Raising a lower bound with cutting planes, one fixed square at a time: 4 electrons in 3 orbitals of vinyl fluoride with its H4–C1–C2–F dihedral at 95°

Vinyl fluoride (C₂H₃F, SMILES C=CF, with its heavy atoms numbered from the left), turned about its C1–C2 bond so that the dihedral H4–C1–C2–F is 95° (from 180°). Bond lengths in Å: C1–C2 1.31; C2–F 1.34. We keep 4 electrons in 3 localized RHF/6-31G orbitals, and freeze the other 20. Filled in the mean field: 1 = p(F), 2 = π(C1–C2). Empty: 3 = σ*(C1–C2–F).

Let a_p and b_p remove an up and a down electron from orbital p, and E_pq = a_p†a_q + b_p†b_q. Then H = Σ h_pq E_pq + ½ Σ (pq|rs) (E_pq E_rs − δ_qr E_ps) is defined by these rounded integrals, with h_pq = h_qp and (pq|rs) = (qp|rs) = (rs|pq). Any others are set to zero. That can drop small repulsion integrals, apart from their mean field, which we add to h. With that and the rounding, this H is only a model of the active space. Energies are in millihartree.
h11 = −2054, h22 = −1307, h33 = −1208, h12 = −60, h13 = −60, h23 = 97
(11|11) = 854, (11|22) = 262, (11|33) = 438, (22|22) = 456, (22|33) = 420, (33|33) = 536
(12|12) = 5, (13|13) = 37, (23|23) = 98
(11|12) = −8, (11|13) = 101, (11|23) = −73, (22|13) = −29, (22|23) = 41, (33|12) = 13, (33|13) = −10, (33|23) = −58
(12|13) = −7, (12|23) = −17

E₀ is the lowest energy of this finite-basis H for 4 electrons with total spin 0. ⟨H⟩ is linear in the moments γ_pq = ⟨E_pq⟩ and Γ(pq|rs) = ⟨E_pq E_rs⟩ − δ_qr γ_ps, the spin-free one- and two-electron reduced density matrices (RDMs). As H is real, we can take the state to be real, with γ_pq = γ_qp and Γ(pq|rs) = Γ(rs|pq) = Γ(qp|sr). Minimizing ⟨H⟩ over all values of the moments that meet a chosen set of necessary conditions is a semidefinite program, and gives a lower bound (the variational 2-RDM method, or bootstrap).

Our operators are the excitations E_pq, the triplet excitations M_pq = √6 b_p†a_q, the singlet pairs S_pq = b_q a_p + b_p a_q, the triplet pairs T_pq = √6 a_q a_p, the hole pairs S† and T†, and c_p = √2 a_p and c†. The square roots only clear fractions. Averaging a state over all directions of its spin leaves γ and Γ unchanged, so we always do so, for trial states too. Then γ and Γ determine the averages of our operators' products. Normal ordering gives
⟨E_pq†E_rs⟩ = δ_pr γ_qs + Γ(qp|rs)
⟨M_pq†M_rs⟩ = 3δ_pr γ_qs − Γ(qp|rs) − 2Γ(qs|rp)
⟨S_pq†S_rs⟩ = Γ(pr|qs) + Γ(ps|qr)
For holes, add 2δ_pq w_rs + 2δ_rs w_pq − δ_ps w_rq − δ_rq w_ps to each Γ(pq|rs), where w = δ − γ.

The N-representability conditions that we impose are:
- Sum rules, two for the number of electrons and one for the total spin: R = Σ γ_pp − 4, R_pq = Σ_r Γ(pq|rr) − 3γ_pq and V_pq = Σ_r Γ(pr|rq) are zero.
- Box bounds: 0 ≤ γ_pp ≤ 2, 0 ≤ Γ(pp|qq) ≤ 4, and any other γ is within ±1 and Γ within ±2.
- ⟨A†A⟩ ≥ 0 for each single operator A above.
- The square O†O has ⟨O†O⟩ ≥ 0 for every real combination O of the operators in a chosen basis, so that their moment matrix ⟨A†B⟩ is positive semidefinite. It has a block for each type of operator, and the constant 1 counts as type E. Complete blocks give the P (S, T), Q (S†, T†) and G (E, M) conditions. With only two holes, Q alone would already be exact.

This H is small enough to diagonalize, so we do that first. To make a trial state, we take the main kets of the exact lowest state, and optimize and round their amplitudes. This trial state, which we don't normalize, gives an upper bound. In its kets, pq creates the singlet pair a_p†b_q† + a_q†b_p†, and pp creates a_p†b_p†.
ψ = 200|11 22⟩ − 22|11 33⟩ − 4|11 23⟩ − 4|22 33⟩ − |12 33⟩
Its energy is U ≈ −4385.504, and its correlation energy, counted from its first ket, is 11.5. The orbitals hold 2.00, 1.98 and 0.03 electrons, each rounded separately. By the gap we mean U minus the lower bound, and by a gain or loss a rise or fall of the lower bound. We also solve with complete blocks beforehand, and use that bound and E₀ to judge our progress and decide when to stop.

We start with these operators in the basis:
Complete blocks: S, T
The bound is then −4487.2.

Instead of enlarging the basis, we now add cutting planes: single conditions ⟨O†O⟩ ≥ 0, in which O has up to 3 terms with fixed coefficients. The most violated cut on a few operators is the lowest eigenvector of their moment matrix at the minimizer. We also try 1 − θ times that matrix plus θ times the trial state's, which favours an O that nearly annihilates ψ. The eigenvectors are scaled and rounded to integers.

If the square averages to −v at the minimizer and to s in ψ, then moving the minimizer a fraction v/(v + s) of the way to ψ satisfies the cut. So its gain has the ceiling gap × v/(v + s). At each step we search all the operators, in the basis or not, for small sets that give a violated cut, and shortlist up to ten by cheap estimates that use ψ. We make their cuts for θ = 0, 0.5, 0.8 and 0.95, and discard any that the minimizer satisfies. We try the rest by solving again, and keep the best. Those that we show or work through are picked afterwards: the winner, and a random sample that favours cuts from the same set. Choices are made before rounding, and ties or very near ties are broken arbitrarily. Gains, losses and computed bounds follow from the rounded gaps, so a very small gain or loss shows as zero. Moments, matrix entries, weights and other diagnostics are each rounded from unrounded values, so they can disagree in the last digits, or show as zero when small. Numbers are computed in floating point unless they are called proved. Proved bounds are rounded outwards, and the windows between them come from the printed numbers, as do percentages. By the minimizer we mean the optimal moments, taken near their analytic centre if they aren't unique.

Steps 1 to 6, showing only what we keep:
step | gap | θ | O | ⟨O†O⟩ | in ψ | ceiling | gain
1 | 101.7 | 0 | S11† + S13† | −1.2 | <0.01 | 102 | 51.8
2 | 49.9 | 0.95 | 2 S23† + S22† | −1.8 | 0.02 | 49 | 22.2
3 | 27.66 | 0 | M11 + M12 | −7.5 | <0.01 | 27.7 | 14.91
4 | 12.75 | 0.95 | 2 S13† − S22† | −1.8 | 0.05 | 12.4 | 8.50
5 | 4.25 | 0 | S11† − S23† | −0.39 | 0.006 | 4.2 | 0.80
6 | 3.45 | 0 | M12 − M21 | −10 | 0.1 | 3.4 | 0.17

The dual solution is a certificate: it writes ⟨H⟩ as the bound plus nonnegative terms, such as weighted squares. A term's slack is its value in ψ, so the slacks add up to the gap and show where the bound, or ψ, falls short. In a tight certificate, an operator's square can therefore have a large weight only if the operator nearly annihilates ψ. A certificate's split into squares isn't unique, so squares that we quote in different places can come from different splits.

Step 7. The gap is 3.28. We try 15 cuts, and show 8.
Terms with most slack, taking at most one from each block: the square of S33 − 0.29 S23 + 0.14 S22 + 0.06 S13 + … with weight 137 has 1.2; the square of S23† + 0.5 S22† with weight 121 has 0.6.
The minimizer has γ23 = 0.06 (−0.04 in ψ; coefficient 194 in ⟨H⟩, counting every term with this moment). For A = S22†, B = S23† and C = S33†,
⟨A†A⟩ = 4 − 4γ22 + 2Γ(22|22) = 0.065
⟨A†B⟩ = −2γ23 + 2Γ(22|23) = −0.0162, ⟨B†B⟩ = 2 − γ22 − γ33 + Γ(22|33) + Γ(23|32) = 0
⟨A†C⟩ = 2Γ(23|23) = −0.516, ⟨B†C⟩ = −2γ23 + 2Γ(23|33) = −0.14, ⟨C†C⟩ = 4 − 4γ33 + 2Γ(33|33) = 3.92
In ψ, these entries are 0.04776; −0.00868, 0.00158; −0.4342, 0.07895, 3.947.
θ | O | ⟨O†O⟩ | in ψ | ceiling | gain
0 | 6A + 6B + C | −2.8 | 0.84 | 2.52 | 0.55
0.5 | 7A + 7B + C | −3.7 | 0.54 | 2.86 | 0.71
0.8 | 9A + 8B + C | −4.7 | 0.11 | 3.2 | 1.02
0.95 | 10A + 9B + C | −5.3 | 0.03 | 3.3 | 1.10
0.5 | 2 E12 − 2 E13 − E23 | −0.15 | 0.027 | 2.78 | 0.90
0.95 | M12 + M13 | −0.081 | 0.0049 | 3.1 | 0.59
0.8 | 7 S11† + 7 S22† + S33† | −6.0 | 0.03 | 3.3 | 0.01
0.5 | S12† − S13† | −0.054 | 0.0001 | 3.3 | 0.59
We keep the square of 10 S22† + 9 S23† + S33†. To see why S22† and S33† go together, note that S22†|11 33⟩ = S33†|11 22⟩. These kets have amplitudes −22 and 200 in ψ, so they cancel in S22† + 0.11 S33†. Its square averages to 0 in ψ, against 0.048 for S22† alone.

Step 8. The gap is 2.176. We try 21 cuts, and show 9.
The minimizer has Γ(13|13) = −0.12 (−0.04 in ψ; coefficient 37 in ⟨H⟩) and Γ(13|32) = −0.015 (−0.001 in ψ; coefficient 0 in ⟨H⟩). For A = E13, B = E23 and C = E31,
⟨A†A⟩ = γ33 + Γ(13|31) = 0.00274
⟨A†B⟩ = Γ(13|32) = −0.0147, ⟨B†B⟩ = γ33 + Γ(23|32) = 0.031
⟨A†C⟩ = Γ(13|13) = −0.117, ⟨B†C⟩ = Γ(13|23) = 0.00, ⟨C†C⟩ = γ11 + Γ(13|31) = 1.97
In ψ, these entries are 0.00084; −0.0013, 0.026; −0.0395, 0.01, 1.97.
θ | O | ⟨O†O⟩ | in ψ | ceiling | gain
0 | 13A + 5B + C | −1.7 | 1.7 | 1.09 | 0.366
0.5 | 20A + 5B + C | −3.8 | 1.2 | 1.65 | 0.804
0.8 | 30A + 4B + C | −5.6 | 0.54 | 1.98 | 0.724
0.95 | 40A + 3B + C | −6.3 | 0.14 | 2.13 | 0.386
0 | 4 M12 + M23 | −0.076 | 0.11 | 0.89 | 0.129
0.8 | 8 S11† + 7 S22† + S33† | −6.6 | 0.02 | 2.17 | 0.020
0.5 | 21 S11† + S33† | −5.9 | 1.3 | 1.78 | 0.538
0 | 4 S13† − S22† | −0.056 | 0.048 | 1.17 | 0.144
0 | 4 S23† + S22† | −0.042 | 0.0036 | 2.00 | 0.299
We keep the square of 20 E13 + 5 E23 + E31. Since E23 puts an electron into the nearly full π(C1–C2), it nearly annihilates ψ, and its square averages to only 0.026 there.

Step 9. The gap is 1.372. We try 19 cuts, and show 5.
Terms with most slack: the square of E13 + 0.25 E23 + 0.05 E31 with weight 129 has 0.39; the square of S33 + 0.11 S22 + 0.1 S13 + 0.04 S23 + … with weight 160 has 0.28.
The minimizer has Γ(12|12) = −0.015 (0.004 in ψ; coefficient 5 in ⟨H⟩). For A = S11†, B = S22† and C = S33†,
⟨A†A⟩ = 4 − 4γ11 + 2Γ(11|11) = 0
⟨A†B⟩ = 2Γ(12|12) = −0.0298, ⟨B†B⟩ = 4 − 4γ22 + 2Γ(22|22) = 0.057
⟨A†C⟩ = 2Γ(13|13) = −0.148, ⟨B†C⟩ = 2Γ(23|23) = −0.448, ⟨C†C⟩ = 4 − 4γ33 + 2Γ(33|33) = 3.94
In ψ, these entries are 0.0016; 0.0087, 0.048; −0.08, −0.434, 3.95.
θ | O | ⟨O†O⟩ | in ψ | ceiling | gain
0 | 7A + 6B + C | −4.0 | 0.16 | 1.32 | 0.054
0.8 | 8A + 7B + C | −5.2 | 0.02 | 1.37 | 0.054
0.8 | 10 M12 + M23 | −0.34 | 0.31 | 0.72 | 0.066
0.95 | 40 M13 − M31 | −12 | 0.5 | 1.32 | 0.056
0.8 | 37 S11† + S33† | −7.0 | 0.27 | 1.32 | 0.241
We keep the square of 37 S11† + S33†. Note that S11†|22 33⟩ = S33†|11 22⟩. These kets have amplitudes −4 and 200 in ψ, so they cancel in S11† + 0.02 S33†. Its square averages to 0 in ψ, against 0.0016 for S11† alone.

Step 10. The gap is 1.131. We try 15 cuts, and show 5.
The minimizer has Γ(12|12) = −0.014 (0.004 in ψ; coefficient 5 in ⟨H⟩). For A = S11†, B = S22† and C = S33†,
⟨A†A⟩ = 4 − 4γ11 + 2Γ(11|11) = 0.003
⟨A†B⟩ = 2Γ(12|12) = −0.028, ⟨B†B⟩ = 4 − 4γ22 + 2Γ(22|22) = 0.052
⟨A†C⟩ = 2Γ(13|13) = −0.107, ⟨B†C⟩ = 2Γ(23|23) = −0.45, ⟨C†C⟩ = 4 − 4γ33 + 2Γ(33|33) = 3.94
In ψ, these entries are 0.0016; 0.0087, 0.04776; −0.079, −0.4342, 3.947.
θ | O | ⟨O†O⟩ | in ψ | ceiling | gain
0 | 6A + 6B + C | −2.8 | 0.19 | 1.06 | 0.058
0.5 | 7A + 7B + C | −3.9 | 0.03 | 1.12 | 0.060
0.95 | 8A + 8B + C | −5.0 | 0.01 | 1.13 | 0.059
0.5 | 6 S13† − S22† | −0.10 | 0.048 | 0.76 | 0.118
0.5 | 9 S13† − 9 S22† − S33† | −1.9 | <0.01 | 1.13 | 0.180
We keep the square of 9 S13† − 9 S22† − S33†. Since S22† puts an electron into the nearly full π(C1–C2), it nearly annihilates ψ, and its square averages to only 0.048 there.

Step 11. The gap is 0.951. We try 15 cuts, and show 8.
Slack in each block or other part of the certificate, leaving out any that rounds to zero: cuts 0.62, S 0.33.
Terms with most slack: the square of E13 + 0.25 E23 + 0.05 E31 with weight 129 has 0.39; the square of S23 − 0.09 S33 − 0.07 S13 + … with weight 180 has 0.24.
The minimizer has Γ(11|12) = 0.0046 (0.0011 in ψ; coefficient −16 in ⟨H⟩). For A = M11 and B = M21,
⟨A†A⟩ = 3γ11 − 3Γ(11|11) = 0
⟨A†B⟩ = −3Γ(11|12) = −0.0137, ⟨B†B⟩ = 3γ11 − 2Γ(11|22) − Γ(12|21) = 0.075
In ψ, these entries are 0.00015; −0.00326, 0.074.
θ | O | ⟨O†O⟩ | in ψ | ceiling | gain
0 | 5A + B | −0.062 | 0.045 | 0.55 | 0.032
0.5 | 7A + B | −0.12 | 0.036 | 0.73 | 0.044
0.8 | 12A + B | −0.25 | 0.017 | 0.89 | 0.036
0.95 | 18A + B | −0.42 | 0.005 | 0.94 | 0.023
0.95 | M13 + M22 | −0.012 | 0.0038 | 0.72 | 0.071
0.8 | 5 S13† + S11† | −0.012 | 0.0016 | 0.84 | 0.021
0 | 6 S11† + 6 S22† + S33† | −2.7 | 0.19 | 0.89 | 0.058
0 | S12† − S23† | −0.011 | 0.0009 | 0.88 | 0.129
We keep the square of S12† − S23†.

Step 12. The gap is 0.822. We try 16 cuts, and show 5.
The minimizer has Γ(12|12) = −0.013 (0.004 in ψ; coefficient 5 in ⟨H⟩). For A = S11†, B = S22† and C = S33†,
⟨A†A⟩ = 4 − 4γ11 + 2Γ(11|11) = 0.002
⟨A†B⟩ = 2Γ(12|12) = −0.026, ⟨B†B⟩ = 4 − 4γ22 + 2Γ(22|22) = 0.048
⟨A†C⟩ = 2Γ(13|13) = −0.09, ⟨B†C⟩ = 2Γ(23|23) = −0.43, ⟨C†C⟩ = 4 − 4γ33 + 2Γ(33|33) = 3.95
In ψ, these entries are 0.0016; 0.0087, 0.04776; −0.079, −0.4342, 3.947.
θ | O | ⟨O†O⟩ | in ψ | ceiling | gain
0 | 7A + 7B + C | −3.4 | 0.03 | 0.81 | 0.061
0.95 | 8A + 8B + C | −4.5 | 0.01 | 0.82 | 0.061
0 | 4 E12 + 2 E21 − E33 | −0.13 | 0.20 | 0.32 | 0.028
0.5 | 4 M12 + 3 M22 − M21 | −0.32 | 0.21 | 0.50 | 0.045
0 | 2 S11† + S22† | −0.049 | 0.089 | 0.292 | 0.021
We keep the square of 8 S11† + 8 S22† + S33†.

Step 13. The gap is 0.761. We try 21 cuts, and show 8.
The minimizer has Γ(13|32) = −0.006 (−0.001 in ψ; coefficient 0 in ⟨H⟩). For A = E13, B = E23 and C = E32,
⟨A†A⟩ = γ33 + Γ(13|31) = 0.00087
⟨A†B⟩ = Γ(13|32) = −0.006457, ⟨B†B⟩ = γ33 + Γ(23|32) = 0.0258
⟨A†C⟩ = Γ(13|23) = 0.0036, ⟨B†C⟩ = Γ(23|23) = −0.2154, ⟨C†C⟩ = γ22 + Γ(23|32) = 1.976
In ψ, these entries are 0.00084; −0.0013, 0.0255; 0.010, −0.217, 1.975.
θ | O | ⟨O†O⟩ | in ψ | ceiling | gain
0 | 10A + 9B + C | −0.81 | 0.18 | 0.62 | 0.206
0.5 | 11A + 9B + C | −0.91 | 0.20 | 0.62 | 0.206
0.8 | 13A + 9B + C | −1.1 | 0.23 | 0.63 | 0.201
0.95 | 20A + 9B + C | −1.6 | 0.40 | 0.61 | 0.163
0 | 36 E13 + 8 E23 + E31 | −2.0 | 1.3 | 0.46 | 0.156
0.8 | 11 M11 + M21 | −0.26 | 0.020 | 0.71 | 0.011
0.5 | 9 S12† + 9 S22† + S33† | −0.91 | 0.012 | 0.75 | 0.040
0 | 4 S23† + S22† | −0.013 | 0.0036 | 0.60 | 0.058
We keep the square of 10 E13 + 9 E23 + E32. Note that E23|11 33⟩ = E32|11 22⟩. These kets have amplitudes −22 and 200 in ψ, so they cancel in E23 + 0.11 E32. Its square averages to 0.0016 in ψ, against 0.026 for E23 alone.

Step 14. The gap is 0.555. We try 22 cuts, and show 8.
Terms with most slack: the square of S23 − 0.21 S33 − 0.06 S13 + … with weight 122 has 0.18; the square of S11† + S13† with weight 43 has 0.07; the square of E13 + 0.9 E23 + 0.1 E32 with weight 36 has 0.07.
The minimizer has Γ(22|23) = −0.062 (−0.039 in ψ; coefficient 82 in ⟨H⟩). For A = S23† and B = S22†,
⟨A†A⟩ = 2 − γ22 − γ33 + Γ(22|33) + Γ(23|32) = 0.0022
⟨A†B⟩ = −2γ23 + 2Γ(22|23) = −0.0136, ⟨B†B⟩ = 4 − 4γ22 + 2Γ(22|22) = 0.046
In ψ, these entries are 0.00158; −0.008684, 0.04776.
θ | O | ⟨O†O⟩ | in ψ | ceiling | gain
0 | 3A + B | −0.016 | 0.010 | 0.34 | 0.089
0.5 | 4A + B | −0.028 | 0.0036 | 0.49 | 0.125
0.8 | 5A + B | −0.035 | 0.0004 | 0.55 | 0.068
0.95 | 11A + 2B | −0.15 | 0 | 0.56 | 0.048
0 | 3 M11 + 2 M12 + M21 | −0.076 | 0.020 | 0.44 | 0.023
0.8 | 5 M22 − M23 | −0.052 | 0.0044 | 0.51 | 0.066
0.95 | 11 M33 + 2 M23 | −0.20 | 0.001 | 0.55 | 0.034
0.5 | 3 S13† + S11† | −0.0073 | 0.0016 | 0.46 | 0.100
We keep the square of 4 S23† + S22†.

Step 15. The gap is 0.430. We try 16 cuts, and show 5.
The minimizer has Γ(13|22) = 0.06 (0.00 in ψ; coefficient −58 in ⟨H⟩). For A = S12† and B = S23†,
⟨A†A⟩ = 2 − γ11 − γ22 + Γ(11|22) + Γ(12|21) = 0
⟨A†B⟩ = −γ13 + Γ(12|23) + Γ(13|22) = 0.00232, ⟨B†B⟩ = 2 − γ22 − γ33 + Γ(22|33) + Γ(23|32) = 0.00464
In ψ, these entries are 0.0000987; 0.000395, 0.00158.
θ | O | ⟨O†O⟩ | in ψ | ceiling | gain
0 | 2A − B | −0.0046 | 0.00039 | 0.40 | 0.058
0.5 | 3A − B | −0.0093 | 0.00010 | 0.43 | 0.067
0.95 | 4A − B | −0.014 | 0 | 0.43 | 0.057
0.8 | 6 M11 − M13 | −0.015 | 0.0078 | 0.283 | 0.019
0.8 | 9 M22 − 2 M23 − M12 | −0.039 | 0.035 | 0.227 | 0.006
We keep the square of 3 S12† − S23†.

Step 16. The gap is 0.363. We try 18 cuts, and show 9.
Slack by part: cuts 0.241, S 0.122.
Terms with most slack: the square of S33 + 0.97 S23 − 0.25 S13 + 0.13 S22 + … with weight 44 has 0.09; the square of E13 + 0.9 E23 + 0.1 E32 with weight 36 has 0.07; the square of S11† + S13† with weight 42 has 0.07.
The minimizer has γ13 = 0.022 (0.000 in ψ; coefficient −120 in ⟨H⟩). For A = S13† and B = S11†,
⟨A†A⟩ = 2 − γ11 − γ33 + Γ(11|33) + Γ(13|31) = 0
⟨A†B⟩ = −2γ13 + 2Γ(11|13) = −0.00100, ⟨B†B⟩ = 4 − 4γ11 + 2Γ(11|11) = 0.0020
In ψ, these entries are 0; 0, 0.0016.
θ | O | ⟨O†O⟩ | in ψ | ceiling | gain
0 | 2A + B | −0.0020 | 0.0016 | 0.202 | 0.037
0.5 | 3A + B | −0.0040 | 0.0016 | 0.259 | 0.046
0.8 | 7A + B | −0.012 | 0.0016 | 0.32 | 0.050
0.95 | 23A + B | −0.044 | 0.0016 | 0.35 | 0.019
0.95 | 5 M11 + 4 M12 + M21 | −0.16 | 0.003 | 0.36 | 0.018
0.95 | 11 M12 + 2 M21 − M22 | −0.14 | 0.012 | 0.33 | 0.024
0 | 3 S11† − 3 S12† − S22† | −0.062 | 0.0048 | 0.34 | 0.020
0.5 | 2 S13† + S12† | −0.0025 | 0.00010 | 0.35 | 0.004
0.8 | 9 S22† + 8 S12† + S33† | −0.92 | 0.010 | 0.36 | 0.036
We keep the square of 7 S13† + S11†.

Step 17. The gap is 0.313. We try 11 cuts, and show 6.
The minimizer has Γ(22|23) = −0.046 (−0.039 in ψ; coefficient 82 in ⟨H⟩) and Γ(12|13) = 0.0008 (−0.0008 in ψ; coefficient −14 in ⟨H⟩). For A = S11†, B = S23† and C = S22†,
⟨A†A⟩ = 4 − 4γ11 + 2Γ(11|11) = 0.0011
⟨A†B⟩ = 2Γ(12|13) = 0.00167, ⟨B†B⟩ = 2 − γ22 − γ33 + Γ(22|33) + Γ(23|32) = 0.00225
⟨A†C⟩ = 2Γ(12|12) = 0.0083, ⟨B†C⟩ = −2γ23 + 2Γ(22|23) = −0.0104, ⟨C†C⟩ = 4 − 4γ22 + 2Γ(22|22) = 0.047
In ψ, these entries are 0.00158; −0.00158, 0.00158; 0.0087, −0.00868, 0.0478.
θ | O | ⟨O†O⟩ | in ψ | ceiling | gain
0 | 3A − 3B − C | −0.065 | 0.0004 | 0.31 | 0.026
0.95 | 8A − 8B − 3C | −0.47 | <0.001 | 0.31 | 0.026
0.5 | 4 M22 − 2 M12 − M23 | −0.046 | 0.027 | 0.197 | 0.014
0.95 | 9 S11† − 9 S12† − 2 S22† | −0.37 | <0.001 | 0.31 | 0.014
0.5 | 4 S13† + S11† | −0.0014 | 0.0016 | 0.146 | 0.004
0.8 | 40 S11† + S33† | −0.19 | 0.16 | 0.170 | 0.022
We keep the square of 8 S11† − 8 S23† − 3 S22†.

Steps 18 to 25, showing only what we keep:
step | gap | θ | O | ⟨O†O⟩ | in ψ | ceiling | gain
18 | 0.287 | 0 | 40 S11† + S33† | −0.20 | 0.16 | 0.159 | 0.023
19 | 0.264 | 0.8 | 19 S22† + 17 S12† + 2 S33† | −3.3 | <0.01 | 0.264 | 0.027
20 | 0.237 | 0.8 | 5 S11† + 5 S13† − S22† | −0.079 | 0.0004 | 0.236 | 0.053
21 | 0.184 | 0.95 | 11 S23† + 2 S22† | −0.056 | 0 | 0.184 | 0.019
22 | 0.165 | 0 | 2 M11 − 2 M12 − M22 | −0.065 | 0.0061 | 0.151 | 0.025
23 | 0.140 | 0.95 | 11 S13† + 11 S23† + 2 S22† | −0.31 | 0 | 0.140 | 0.047
24 | 0.093 | 0.8 | 12 S12† − 12 S13† + S22† | −0.23 | 0.010 | 0.089 | 0.025
25 | 0.068 | 0.8 | 7 S11† + 6 S23† | −0.023 | 0.0016 | 0.064 | 0.018

With 25 cuts, the bound is −4385.554 and the gap is 0.050. We stop here, because little is left to gain in this way. These are the cuts' weights in the final certificate, and what each is now worth:
step | gain when added | weight now | loss if removed now
1 | 51.8 | 0 | 0.000
2 | 22.2 | 0 | 0.000
3 | 14.91 | 0 | 0.000
4 | 8.50 | 0 | 0.000
5 | 0.80 | 0 | 0.000
6 | 0.17 | 0 | 0.000
7 | 1.10 | 0 | 0.000
8 | 0.804 | 0 | 0.000
9 | 0.241 | 0 | 0.000
10 | 0.180 | 0.0036 | 0.001
11 | 0.129 | 0 | 0.000
12 | 0.061 | 0.47 | 0.264
13 | 0.206 | 0 | 0.000
14 | 0.125 | 0 | 0.000
15 | 0.067 | 7.1 | 0.030
16 | 0.050 | 0 | 0.000
17 | 0.026 | 0.79 | 0.040
18 | 0.023 | 0.057 | 0.009
19 | 0.027 | 0.061 | 0.122
20 | 0.053 | 2.1 | 0.143
21 | 0.019 | 1.0 | 0.041
22 | 0.025 | 1.9 | 0.092
23 | 0.047 | 0.18 | 0.060
24 | 0.025 | 0.11 | 0.018
25 | 0.018 | 1.1 | 0.018
Putting the cuts' terms into the basis instead (14 more operators), so that the solver can choose the coefficients, leaves a gap of 0.004.

Completing every block, which gives all of P, Q and G, would leave a gap of 0.004. Adding the T1 and T2 conditions as well, ⟨O†O + OO†⟩ ≥ 0 for every cubic O, would leave 0.004.

For a proof in whole numbers, we take the conditions that we chose, and leave out operators or split blocks wherever that loses little. We then search for whole numbers near their sum-of-squares certificate for 10000⟨H⟩, by lattice reduction and simulated annealing, having found nothing good enough for 40⟨H⟩, 100⟨H⟩, 400⟨H⟩, 1000⟨H⟩ or 4000⟨H⟩. Each Gram matrix Z below is given by its lower triangle. It is positive semidefinite, since in Gaussian elimination every pivot is positive, and so Σ Z_AB ⟨A†B⟩ ≥ 0.

S33: 1647330
S23: −58560 67996
S22: 182930 −5032 20347
S13: −4924 −2826 −596 1889
S11: 33868 −1420 3756 −124 700
S12: −20434 248 −2280 64 −416 260
Pivots: 1647330, 65914, 0.47, 1062, 2.2, 0.64

Single squares, with |O|² = O†O: 18479|2 M11 − 2 M12 − M22|² + 2233767|S13†|² + 443598|S12†|² + 4904|8 S11† + 8 S22† + S33†|² + 485|40 S11† + S33†|² + 9396|11 S23† + 2 S22†|² + 61724|3 S12† − S23†|² + 8128|8 S11† − 8 S23† − 3 S22†|² + 601|19 S22† + 17 S12† + 2 S33†|² + 22008|5 S11† + 5 S13† − S22†|² + 1804|11 S13† + 11 S23† + 2 S22†|² + 1171|12 S12† − 12 S13† + S22†|² + 11586|7 S11† + 6 S23†|²
Sum rules: −4100906 R + 398205 R11 − 170916 R12 − 210152 R13 + 954072 R22 − 1122880 R23 + 807848 R33 − 1363780 V11 − 430916 V12 + 29848 V13 − 3225 V22 + 197120 V23 − 1438984 V33
Subtract the averages of all these from 10000⟨H⟩. For example, these coefficients of 10000⟨H⟩ split as follows:
γ23: 1940000 = −1428640 (single squares) + 3368640 (sum rules)
Γ(11|23): −1460000 = −337248 (single squares) + 128 (S) − 1122880 (sum rules)
Γ(12|21): 50000 = 1415343 (single squares) + 260 (S) − 1367005 (sum rules) + 1402 (remainder)
Γ(13|13): 370000 = 234528 (single squares) + 135472 (S)
Γ(13|31): 370000 = 3170875 (single squares) + 1889 (S) − 2802764 (sum rules)
Γ(22|23): 820000 = 1765888 (single squares) − 20128 (S) − 925760 (sum rules)
Γ(23|23): 980000 = 248280 (single squares) + 731720 (S)
The remainder is −43767464 − 42077γ11 + 16γ12 − 632γ22 + 709γ33 − Γ(11|11) − 48Γ(11|22) + 1183Γ(11|33) + 1402Γ(12|21) + 15872Γ(22|33) + Γ(23|32) + 890Γ(33|33), which by the box bounds is at least −43855900.
So E₀ ≥ −43855900/10000. The computed bound was −4385.554, so this shorter proof gives up 0.036.

With the trial state, we have proved −4385.590 ≤ E₀ ≤ −4385.503, a window of 0.087, or 0.76% of ψ's correlation energy. Our earlier diagonalization gave E₀ ≈ −4385.508, so the lower bound is off by 0.082 and the upper by 0.005.